Temple and Schur bounds for V₄Cr as a centred tetrahedron

Sites 1, 2, 3, 4 are V⁴⁺ (s = 1/2); site 5 is Cr³⁺ (s = 3/2). H = Σ J Sᵢ·Sⱼ over 10 bonds (model values, cm⁻¹):
J = 45 on 1–4
J = 40 on 1–2, 1–3, 2–3, 2–4, 3–4
J = 10 on 1–5, 3–5, 4–5
J = 9 on 2–5
Bound E(S), the lowest energy of total spin S, and find the ground state's spin.

Bounds are rounded outwards (lower ones down, upper ones up), and the terms of Schur's sum are rounded up. Errors and differences come from the printed numbers.

With S(…) summing spins, H is H₀ = 45 S₁·S₄ + 40 S(1,4)·S₃ + 40 S(1,3,4)·S₂ + 10 S(1,2,3,4)·S₅ plus V = −S₂·S₅. If S(1,4), S(1,3,4) and S(1,2,3,4) have spins a, b and c, H₀ has Kambe's levels ε = 2.5 a(a+1) + 15 c(c+1) + 5 S(S+1) − 82.5. Also −S₂·S₅ ≥ −(1/2)×(3/2) = −0.75.

By Weyl, a sector's nth level is at least its nth ε − 0.75; ρ is this bound for n = 2. Its first Kambe state has ⟨H⟩ = η ≥ E, where each bond of V adds J × projection factors × the dot product of the groups it joins. V's squared elements w to other states follow from 6j symbols, and only nonzero ones are listed. Temple gives E ≥ η − Σw/(ρ − η) if η < ρ. The Schur complement gives E ≥ L if L < ρ and Σ w/(ε − 0.75 − L) ≤ η − L.

S = 3/2, 6 multiplets: (a, b, c) = (0, 1/2, 0) at ε = −63.75, (1, 1/2, 0) at −58.75, (0, 1/2, 1) at −33.75, (1, 1/2, 1) at −28.75, …
  η = −63.75 + 0 = −63.75, and ρ = −59.5.
  To (0, 1/2, 1) at −33.75: w = 15/16 = 0.9375
  Temple: E ≥ −63.75 − 0.9375/4.25 ≥ −63.9706.
  Schur: L = −63.7821 works, as 0.9375/29.2821 ≤ 0.032017 ≤ 0.0321.

S = 1/2, 4 multiplets: (a, b, c) = (0, 1/2, 1) at ε = −48.75, (1, 1/2, 1) at −43.75, (1, 3/2, 1) at −43.75, (1, 3/2, 2) at 16.25.
  η = −48.75 − 1×(1/2)×(−5/2) = −47.5, and ρ = −44.5.
  Every w vanishes, so E = η.

Diagonalization certifies −63.780707 ≤ E(3/2) ≤ −63.780706. Errors from that upper end, relative to η − E ≈ −63.75 + 63.780706 = 0.030706, with Schur and Ritz keeping the lowest Kambe states exactly:
  Weyl: ≥ −64.5 (2343%)
  Temple: ≥ −63.9706 (618%)
  1 to 2 states: ≥ −63.7821 (4.5%), ≤ −63.75 (100%)
  3 states: ≥ −63.780707 (<0.01%), ≤ −63.780706 (<0.01%)
Second-order perturbation theory, −63.75 − 0.9375/30 ≈ −63.78125, is too low by 1.8% of η − E.

For other spins Weyl gives E(5/2) ≥ −9.5 from (0, 1/2, 1), E(7/2) ≥ 90.5 from (1, 3/2, 2). So S = 3/2 is lowest, by between −47.5 + 63.780706 = 16.280706 and −47.5 + 63.780707 = 16.280707 cm⁻¹.